Frustrated array of π junctions on the star lattice: moment bootstrap

On the infinite star lattice (the 3.12.12 tiling, whose triangles are joined by link bonds), each site has a phase θ and an integer charge n = −i∂/∂θ. A site has 2 triangle bonds and 1 link bond. With θ_ij = θ_i − θ_j,
H = ½ Σ n_i² + 3 Σ_triangle cos θ_ij + (3/2) Σ_link cos θ_ij.
Bound the ground-state energy per site, e.

Bounds and proved ranges are rounded outwards (lower ends down, upper ends up). Gaps come from the rounded bounds.

A first lower bound is an uncertainty relation. Let C + iS = −3 Σ_triangle exp i(θ − θ_j) − (3/2) exp i(θ − θ_link) around a site, so that C² + S² ≤ 225/4. For A = n − i(1/4)S, A†A ≥ 0 reads n² ≥ ¼C − (1/16)S². A site's energy is at least ½n² − ½C ≥ (1/32)C² − (3/8)C − 225/128, so e ≥ −369/128.

Trial states give the upper bounds −1.252 from a mean-field product with |⟨exp iθ⟩| = 0.87; −1.299 from a product of clusters of 3 sites.

The bootstrap works with the moments of a large periodic lattice's ground state, which stays a ground state when averaged over the space group, complex conjugation, the global phase and (θ, n) → (−θ, −n). Let 1 be a neighbour of site 0 across a triangle bond and 2 be a neighbour across a link bond, with a prime for another such neighbour, and average over the choices. Products are Weyl-ordered. Then
e = ½⟨n²⟩ + 3⟨cos(θ₀ − θ₁)⟩ + ¾⟨cos(θ₀ − θ₂)⟩.
Minimizing this under constraints that the ground state obeys gives a lower bound. For any operators O, the matrix ⟨O†O′⟩ is positive (positivity), and ⟨[H, O]⟩ = 0 (stationarity). As no O can lower the energy, the matrix G(O, O′) = ½⟨O†[H, O′] + O′†[H, O]⟩ is positive too (stability). For example,
⟨[H, n₀ exp i(θ₀ − θ₁)]⟩ = 3/2 + (3/2)⟨cos(θ₁ − θ₁′)⟩ + ¾⟨cos(θ₁ − θ₂)⟩ − ⟨n₀n₁ cos(θ₀ − θ₁)⟩ + ⟨n₀² cos(θ₀ − θ₁)⟩ − (3/2)⟨cos(2θ₀ − 2θ₁)⟩ − (3/2)⟨cos(2θ₀ − θ₁ − θ₁′)⟩ − ¾⟨cos(2θ₀ − θ₁ − θ₂)⟩ = 0
⟨[H, n₀ exp i(θ₀ − θ₂)]⟩ = 3/4 + 3⟨cos(θ₁ − θ₂)⟩ − ⟨n₀n₂ cos(θ₀ − θ₂)⟩ + ⟨n₀² cos(θ₀ − θ₂)⟩ − ¾⟨cos(2θ₀ − 2θ₂)⟩ − 3⟨cos(2θ₀ − θ₁ − θ₂)⟩ = 0
G(n, n) = −3⟨cos(θ₀ − θ₁)⟩ − ¾⟨cos(θ₀ − θ₂)⟩
G(exp(iθ), exp(iθ)) = 1/2
G(n exp(iθ), n exp(iθ)) = 1/8 + (3/2)⟨n²⟩ − 3⟨cos(θ₀ − θ₁)⟩ − ¾⟨cos(θ₀ − θ₂)⟩
G(exp(iθ), n exp(iθ)) = 1/4 + ⟨n²⟩

The first rung is positivity for the operators 1, n₀, and n_j and exp ±iθ_0j for the 3 neighbours j of site 0. Later rungs add stationarity and stability, which grow with the moments in use, and these groups of operators (not counting any that the first rung has):
phases (22 operators): exp iθ within four steps
far (34 operators): n and exp iθ_ij on bonds with an end within two steps
two-step (14 operators): exp iθ_ik for two-step paths ijk that contain site 0
doubles (24 operators): exp 2iθ_ij on bonds at site 0, and exp ±i(θ_ji + θ_jk) for paths ijk that contain site 0
kicks (20 operators): exp iθ_i times 1, n_i, n_j or exp iθ_ij on the same bonds
currents (12 operators): n_i exp ±iθ_ij there
Each dual certificate is checked in interval arithmetic. Its residual is controlled by a priori bounds from ⟨n²⟩ ≤ 7.6, which holds because e is at most the energy of n = 0.

Each row keeps the earlier constraints. Where there was a choice, the first column shows the gap that each candidate would leave, and the best was taken. Gaps to −1.299 are relative to the best trial state's gain over the state n = 0, which is 1.299.
gap if added | added | moments | largest matrix | e ≥ | gap | seconds (other candidates excluded)
– | first rung | 11 | 11 | −1.603 | 23% | 0.01
phases 23%, far 20%, two-step 18%, doubles 12%, kicks 15%, currents 15%, stationarity 23%, stability 23% | doubles | 70 | 35 | −1.459 | 12% | 0.02
phases 12%, far 8.8%, two-step 10%, kicks 12%, currents 9.2%, stationarity 12%, stability 12% | far | 182 | 69 | −1.413 | 8.8% | 0.07
phases 8.8%, two-step 8.2%, kicks 8.8%, currents 6.9%, stationarity 8.8%, stability 8.8% | currents | 224 | 81 | −1.389 | 6.9% | 0.1
phases 6.9%, two-step 6.6%, kicks 6.9%, stationarity 6.7%, stability 6.5% | stability | 437 | 81 | −1.383 | 6.5% | 0.4
phases 6.5%, two-step 6.2%, kicks 6.5%, stationarity 6.2% | stationarity | 437 | 81 | −1.379 | 6.2% | 0.4
phases 6.2%, two-step 5.8%, kicks 6.2% | two-step | 514 | 93 | −1.374 | 5.8% | 0.5
phases 5.8%, kicks 5.8% | phases | 534 | 93 | −1.374 | 5.8% | 0.5
– | kicks | 700 | 93 | −1.374 | 5.8% | 0.7
The last rung has 97 stationarity equations. Its gap is 7.4% without doubles, 7.3% without far, 7.0% without currents, 6.5% without stability, 6.2% without stationarity, 6.2% without two-step and still 5.8% without phases or without kicks.

Some optimal moments of the first and last rungs follow. They are uncertified, and quantities at an optimum use their unrounded values. Extremizing a moment on the last rung, with the energy held below the best trial state's, proves a range for it. A dash marks a first-rung moment that isn't in e.
moment | first rung | last rung | proved range
⟨n²⟩ | 0.55 | 0.78 | 0.62 to 0.96
⟨cos(θ₀ − θ₁)⟩ | −0.433 | −0.395 | −0.405 to −0.356
⟨cos(θ₀ − θ₂)⟩ | −0.77 | −0.77 | −0.79 to −0.62
⟨n₀n₁⟩ | – | −0.18 | −0.28 to −0.009
⟨cos(2θ₀ − 2θ₁)⟩ | – | −0.16 | −0.21 to 0.10
At the last optimum, G(exp(iθ), n exp(iθ))² ≤ G(exp(iθ), exp(iθ)) G(n exp(iθ), n exp(iθ)) reads 1.03² ≤ 0.500 × 3.05. Maximizing e under the same constraints, with no trial state, gives e ≤ −0.662. In all, −1.374 ≤ e ≤ −1.299. Fitted to the last rung's moments, the operator A ≈ n₀ + 0.99i Σ_triangle sin θ_0j + 0.97i Σ_link sin θ_0j + 0.16i Σ_triangle sin 2θ_0j + 0.19i Σ_link sin 2θ_0j has ⟨A†A⟩ = 0.027 before rounding, against 0.78 for its first term alone, so its square is a nearly tight constraint.

With doubles, far, currents, stability and stationarity added, at other Josephson couplings:
factor | e ≥ | trial state's e | ⟨n²⟩
1/4 | −0.198 | −0.146 | 0.12 to 0.44
1/2 | −0.549 | −0.480 | 0.29 to 0.71
2 | −3.214 | −3.125 | 1.03 to 1.46
4 | −7.14 | −7.00 | 1.62 to 2.13